Width of the third band of the optical superlattice 4 cos 2x − 10 cos 6x

An atom on the infinite line has H = −d²/dx² + V with V = 4 cos 2x − 10 cos 6x, of period π, in recoil units. Bound the width of band 3, counting the lowest as 1.

Bounds are rounded outwards (lower ones down, upper ones up). Percentages, and bounds on the width for this V, come from the printed numbers.

V is even, so by Floquet theory gap n lies between the levels aₙ and bₙ that grow out of cos nx and sin nx. Band 3 runs from max(a₂, b₂) to min(a₃, b₃), and bounding all four as below shows that these are a₂ and a₃. Subdividing the period proves V ≥ v = −12.1, against −14 from the amplitudes alone.

a₂ is the second level among 1, cos 2x, cos 4x, …, where
V × 1 = 4 cos 2x − 10 cos 6x
V cos 2x = 2 − 3 cos 4x − 5 cos 8x
V cos 4x = −3 cos 2x + 2 cos 6x − 5 cos 10x
V cos 6x = −5 + 2 cos 4x + 2 cos 8x − 5 cos 12x
V cos 8x = −5 cos 2x + 2 cos 6x + 2 cos 10x − 5 cos 14x
Twice the mean of f(H − E)g, for f and g up to cos 8x, is the matrix

  [−2E, 4, 0, −10, 0]
  [4, 4 − E, −3, 0, −5]
  [0, −3, 16 − E, 2, 0]
  [−10, 0, 2, 36 − E, 2]
  [0, −5, 0, 2, 64 − E]

At E = 4.304 its pivots in Gaussian elimination (exact in sign) are −8.61, 1.55, 5.91, 21.2 and −0.0337. As two are negative, min–max gives a₂ < 4.304. On the omitted waves H − E ≥ q² + v − E, where q ≥ 10 is the wave number. So the Schur complement is at least the matrix minus Σ uuᵀ/(q² + v − E), with u each wave's column of couplings. For the lower bound take E = 4.291:

omitted | u | denominator
cos 10x | (0, 0, −5, 0, 2) | 100 − 12.1 − 4.291 = 83.609
cos 12x | (0, 0, 0, −5, 0) | 144 − 12.1 − 4.291 = 127.609
cos 14x | (0, 0, 0, 0, −5) | 196 − 12.1 − 4.291 = 179.609

The entries that change are
(3, 3): 11.709 − 25/83.609 ≈ 11.4100
(3, 5): 0 + 10/83.609 ≈ 0.1196
(4, 4): 31.709 − 25/127.609 ≈ 31.5131
(5, 5): 59.709 − 4/83.609 − 25/179.609 ≈ 59.5220

The pivots become −8.58, 1.57, 5.69, 21.0 and 0.181. As only one is negative, a₂ ≥ 4.291.

a₃ is the second level among cos x, cos 3x, cos 5x, …, where
V cos x = 2 cos x + 2 cos 3x − 5 cos 5x − 5 cos 7x
V cos 3x = 2 cos x − 5 cos 3x + 2 cos 5x − 5 cos 9x
V cos 5x = −5 cos x + 2 cos 3x + 2 cos 7x − 5 cos 11x
V cos 7x = −5 cos x + 2 cos 5x + 2 cos 9x − 5 cos 13x
V cos 9x = −5 cos 3x + 2 cos 7x + 2 cos 11x − 5 cos 15x
Up to cos 9x the matrix is

  [3 − E, 2, −5, −5, 0]
  [2, 4 − E, 2, 0, −5]
  [−5, 2, 25 − E, 2, 0]
  [−5, 0, 2, 49 − E, 2]
  [0, −5, 0, 2, 81 − E]

At E = 5.1 its pivots are −2.10, 0.805, 22.3, 27.4 and −0.0724. As two are negative, a₃ < 5.1. For the lower bound take E = 5.098:

omitted | u | denominator
cos 11x | (0, 0, −5, 0, 2) | 121 − 12.1 − 5.098 = 103.802
cos 13x | (0, 0, 0, −5, 0) | 169 − 12.1 − 5.098 = 151.802
cos 15x | (0, 0, 0, 0, −5) | 225 − 12.1 − 5.098 = 207.802

The entries that change are
(3, 3): 19.902 − 25/103.802 ≈ 19.6612
(3, 5): 0 + 10/103.802 ≈ 0.0963
(4, 4): 43.902 − 25/151.802 ≈ 43.7373
(5, 5): 75.902 − 4/103.802 − 25/207.802 ≈ 75.7432

The pivots become −2.10, 0.809, 22.1, 27.3 and 0.259. As only one is negative, a₃ ≥ 5.098.

So 0.794 ≤ a₃ − a₂ ≤ 0.809. With other numbers of waves in each sector:

waves | a₂ | a₃ | uncertainty/width | time
2 | [1.6, 5.5] | [4.92, 5.57] | 565% | 3 ms
3 | [4.06, 4.85] | [4.98, 5.48] | 160% | 9 ms
4 | [4.21, 4.61] | [5.05, 5.33] | 84% | 5 ms
5 | [4.291, 4.304] | [5.0987, 5.0998] | 1.8% | 9 ms
6 | [4.2932, 4.2952] | [5.09876, 5.09965] | 0.36% | 7 ms
7 | [4.29339, 4.29407] | [5.09881, 5.09916] | 0.13% | 7 ms
8 | [4.2934424, 4.2934516] | [5.09883451, 5.09883485] | 0.0012% | 2 ms
9 | [4.29344289, 4.29344368] | [5.09883451, 5.09883482] | 0.00014% | 2 ms

The width therefore lies in [0.80539083, 0.80539193], about 16% of the free value 9 − 4. Against a₃ ≈ 5.0988345 (from a more precise calculation), the upper bound from five waves, 5.0997938, is 0.0009593 too high and the lower one, 5.0987423, is 0.0000922 too low. Using the smallest denominator throughout would leave it 0.0006904 too low. Aronszajn's projection of V − v on the same waves leaves it 0.0000793 too low.

A band's Wannier function is centred on x = 0 if its two edges have the same parity, and on π/2 otherwise (Kohn, Zak). Certified with up to 24 waves, and rounded outwards:

band | bottom | top | centre
1 | a₀ ≥ −2.76 | b₁ ≤ −2.63 | π/2
2 | a₁ ≥ −0.05 | b₂ ≤ 0.40 | π/2
3 | a₂ ≥ 4.29 | a₃ ≤ 5.10 | 0
4 | b₃ ≥ 13.34 | a₄ ≤ 16.21 | π/2
5 | b₄ ≥ 18.66 | a₅ ≤ 25.57 | π/2

Changing one amplitude:

amplitude of cos 6x | width of band 3
10 | [1.46, 1.47]
0 | [3.96, 3.97]
−5 | [1.98, 1.99]
−10 | [0.805, 0.806]
−20 | [0.115, 0.116]
−30 | [0.0179, 0.0180]